Ground-state energy of a 1:1 mixture of point ions with Z = 1 and 5 in 3 dimensions

Classical point ions of the species P and Q, with charges Z = 1 and 5, fill space in the proportions 1:1. The pair energy is Z_i Z_j/r. A rigid background of charge density −1 neutralizes them, so a formula unit takes the volume 6. Bound E₀, the infimum of the energy per formula unit PQ over all periodic arrangements, with any cell.

Bounds are rounded outwards (lower ones down, upper ones up). Gaps and other differences come from the printed bounds.

Spread each charge over a ball of radius a. That can only lower the repulsions, and the smeared system's field energy is nonnegative. Undoing the self-energy and the change in the background's attraction leaves −3Z²/(5a) − 2πZa²/5 per particle (Onsager, Lieb and Narnhofer). With one radius for all, the best volume is ΣZ²/ΣZ = 26/6, so a = 1.011 and E₀ ≥ −23.137 (bounds use the unrounded a). It's better to let each cover just the background that it neutralizes, which gives −0.9Z²/a:
species | a | bound per particle | number
P | 0.62035 | −1.45080 | 1
Q | 1.0608 | −21.21072 | 1
The sum is E₀ ≥ −22.6616.

Neutral crystals can coexist as thick slabs, and their energies add. The table gives Ewald energies per particle. It has the pure crystals and the best compounds tried (overall or for this composition), whose free parameters are tuned within a range.
formula | structure type | if unmixed | change | value, at most
P | bcc | – | – | −1.44423
Q | bcc | – | – | −21.11478
PQ | rock salt | −11.27951 | 0.0034 | −11.27611
PQ | NiAs (c/a = 1.65) | −11.27951 | 0.0066 | −11.27291
PQ | CsCl | −11.27951 | 0.027 | −11.25256
P₂Q | AlB₂ (c/a = 1.03) | −8.00108 | −0.024 | −8.02553
P₅Q | CaCu₅ (c/a = 0.75) | −4.72266 | 0.0015 | −4.72115
P₁₃Q | NaZn₁₃ | −2.84927 | −0.0060 | −2.85526
The lowest combination with the right composition is (1/2) Q + (1/2) P₂Q, with E ≤ −22.5956. Here P₂Q is P6/mmm with a = 1.988 and c/a = 1.028, Q at (0, 0, 0), P at (1/3, 2/3, 1/2). This state is 0.0660 above the better smearing bound. Overlaps account (from unrounded values) for 0.2% (P–P), 5.1% (P–Q) and 24.7% (Q–Q), and field energy for the rest.

More generally, replace each pair energy by a smooth h_ij(r) that is no larger. If the matrix of Fourier transforms ĥ_ij(k) is positive semidefinite, the sum of h over all pairs and self-pairs is a sum of squares over k, so keeping k = 0 alone gives E₀ ≥ [Σ n_i n_j ∫(h_ij − v_ij)/6 − Σ n_i h_ii(0)]/2, where n = 1, 1 and v_ij is the true pair energy. A semidefinite program takes h_ij as a Gaussian-smoothed pair energy plus a polynomial in r² times a Gaussian, and interval arithmetic verifies it. Its dual is the relaxed optimum, a set of neighbour shells (uncertified, and counted only above 0.02 neighbours) that no crystal need have. The uniform balls aren't among these functions, which is why a low degree can do worse. The table has the nearest shell of each kind of pair. Gaps are relative to the size of the upper bound.
method | P around P | Q around P | Q around Q | lower bound | gap | seconds (per Gaussian width)
one radius | – | – | – | −23.137 | 2.4% | –
own radii | – | – | – | −22.6616 | 0.29% | –
degree 3 | 6.89 at 1.26 | 7.29 at 1.64 | 13.1 at 2.02 | −22.781 | 0.82% | 0.2
degree 7 | 2.59 at 1.13 | 6.61 at 1.56 | 10.8 at 1.97 | −22.6390 | 0.19% | 0.3
degree 15 | 1.17 at 1.12 | 7.14 at 1.55 | 10.2 at 1.97 | −22.6299 | 0.15% | 0.6
degree 25 | 1.22 at 1.12 | 7.11 at 1.55 | 10.2 at 1.97 | −22.6297 | 0.15% | 1.1
So −22.6297 ≤ E₀ ≤ −22.5956. For comparison, Q has 8 Q around Q at 1.87; P₂Q has 3 P around P at 1.15, 6 Q around P at 1.54 and 6 Q around Q at 1.99.

Do the species mix? For one species with Z = 1 at density 1, the same method proves an energy ε of at least −1.448107 per particle. By scaling, a fully separated state, whatever its crystals, has E ≥ Σ n Z^(5/3) ε ≥ −22.6196, and the pure crystals above give E ≤ −22.5590. No trial state here is below −22.6196, so the bounds only show that mixing saves at most 0.0707 per formula unit.